Quantum bond vibrations in a C₁₄H₈ skeleton with one four-membered ring, two five-membered rings and one six-membered ring

In a Su–Schrieffer–Heeger model without Coulomb terms, 14 π electrons in all, each of spin ½, move on 14 carbon atoms, bonded along 1–2–3–4–5–6–7–8–9–10–11–12–1, 4–11, 5–9, 6–14–13–7. The one-electron matrix h has −t on each of the 17 bonds, and each t is the coordinate of its own untruncated oscillator, with the potential (t − 1)²/κ and the quantum ω. In units of an unstrained bond's hopping, κ = 0.4 and ω = 0.1. Enclose the ground energy E, counted from the free oscillators' zero-point energy.

Bounds are rounded outwards (lower ones down, upper ones up), and both terms of a bond's energy are rounded so as to lower it. The tables' gaps come from the printed numbers.

At t = 1, det(x + h) = x¹⁴ − 17x¹² + 108x¹⁰ − 4x⁹ − 322x⁸ + 30x⁷ + 465x⁶ − 64x⁵ − 304x⁴ + 46x³ + 72x² − 8x − 4. The occupied Hückel levels are −2.587, −2.116, −1.574, −1.243, −1.062, −0.630, −0.357, which give −19.138. A Lewis structure that doubles 1–12, 2–3, 4–5, 6–14, 7–13, 8–9, 10–11, at t = 1.4, gives E ≤ −7·2.4 = −16.8.

At any geometry the electrons' energy is at least −tr|X|, with X = h − μ, and tr|X| ≤ tr(A + XA⁻¹X)/2 for every matrix A > 0. That is quadratic in the t's, so H lies above a set of softened harmonic oscillators. For μ = 0 and a diagonal A, each atom adds −A/2. A bond gains −ct², with c the mean of 1/A on its two atoms, and its ground energy is −c/(1 − κc) + (ω/2)(√(1 − κc) − 1).
A = 2, as in McClelland's bound, gives E ≥ −14·1 − 17(0.625 + 0.0053) = −24.7151. Better, take A = 1.8 on the eight atoms with two bonds and 2.2 on the six atoms with three bonds:
four bonds of type 2–2: c = 5/9, 1 − κc = 7/9, energy −0.7143 − 0.006
eight bonds of type 2–3: c = 50/99, 1 − κc = 79/99, energy −0.633 − 0.0054
five bonds of type 3–3: c = 5/11, 1 − κc = 9/11, energy −0.5556 − 0.0048
So E ≥ −(8·1.8 + 6·2.2)/2 − 4·0.7203 − 8·0.6384 − 5·0.5604 = −24.5904.

From above, relaxing the bonds to t = 1 + κp, with p the bond order, moves the levels to −3.13, −2.59, −1.94, −1.55, −1.31, −0.83, −0.50, at an elastic cost of 2.305. From the unrounded levels, that determinant gives E ≤ −21.419, and mixing in states with one phonon and one electron–hole pair gives E ≤ −21.459 (30 ms). The unrounded levels' HOMO–LUMO gap goes from 0.571 to 0.830. The tables give upper minus lower bound relative to the upper bound's gain over Hückel, here 2.321. The choice A = |X|, with μ at the Fermi level, makes the inequality exact at one geometry. At the relaxed one its diagonal is 1.67, 1.66, 1.64, 1.90, 1.85, 1.74, 1.81, 1.56, 1.91, 1.48, 1.95, 1.62, 1.45, 1.49. The first two rows are worked above, and each later bound is a separate certificate with a full matrix A.
A | E ≥ | gap
a number | −24.7151 | 140%
by number of bonds | −24.5904 | 135%
|X| with every t ≈ 1.22 | −21.680 | 9.5%
|X| at the relaxed geometry | −21.591 | 5.7%
optimized (40 ms) | −21.587 | 5.5%

At the relaxed geometry the comparison potential touches the true one and is convex, so for classical nuclei that geometry is the global minimum (to 10⁻⁶ in energy). The optimized A leaves frequencies of 0.61 to 0.91 times ω. Against the determinant it loses 0.168, 2.0% of that in the potential's minimum and 98.0% in zero-point energy, while the phonon admixture gains 0.040. Uncertified:
bonds | Hückel p | relaxed t | mean t in the lower bound
1–2 | 0.64 | 1.25 | 1.25
1–12 | 0.69 | 1.28 | 1.27
2–3 | 0.68 | 1.27 | 1.27
3–4 | 0.61 | 1.25 | 1.25
4–5, 5–9 | 0.43 | 1.16 | 1.16
4–11 | 0.53 | 1.22 | 1.21
5–6, 9–10 | 0.68 | 1.29 | 1.28
6–7 | 0.26 | 1.09 | 1.09
6–14 | 0.51 | 1.19 | 1.19
7–8 | 0.76 | 1.32 | 1.31
7–13 | 0.48 | 1.18 | 1.18
8–9 | 0.47 | 1.17 | 1.18
10–11 | 0.49 | 1.18 | 1.19
11–12 | 0.59 | 1.24 | 1.24
13–14 | 0.65 | 1.29 | 1.28

one change | range of relaxed t | E ≥, relaxed A | E ≥, optimized A | E ≤ | gap
ω = 0.03 | as above | −21.471 | −21.471 | −21.431 | 1.7%
ω = 0.3 | as above | −21.934 | −21.905 | −21.528 | 16%
ω = 0.5 | as above | −22.276 | −22.205 | −21.584 | 25%
ω = 1 | as above | −23.133 | −22.900 | −21.695 | 47%
κ = 0.1 | 1.02 to 1.08 | −19.753 | −19.752 | −19.716 | 6.2%
κ = 0.2 | 1.05 to 1.16 | −20.366 | −20.365 | −20.295 | 6.1%
κ = 0.3 | 1.07 to 1.24 | −20.979 | −20.976 | −20.876 | 5.8%
κ = 1.2 | 1.24 to 2.05 | unstable | −26.514 | −26.217 | 4.2%
κ = 1.5 | 1.29 to 2.34 | unstable | −28.391 | −28.050 | 3.8%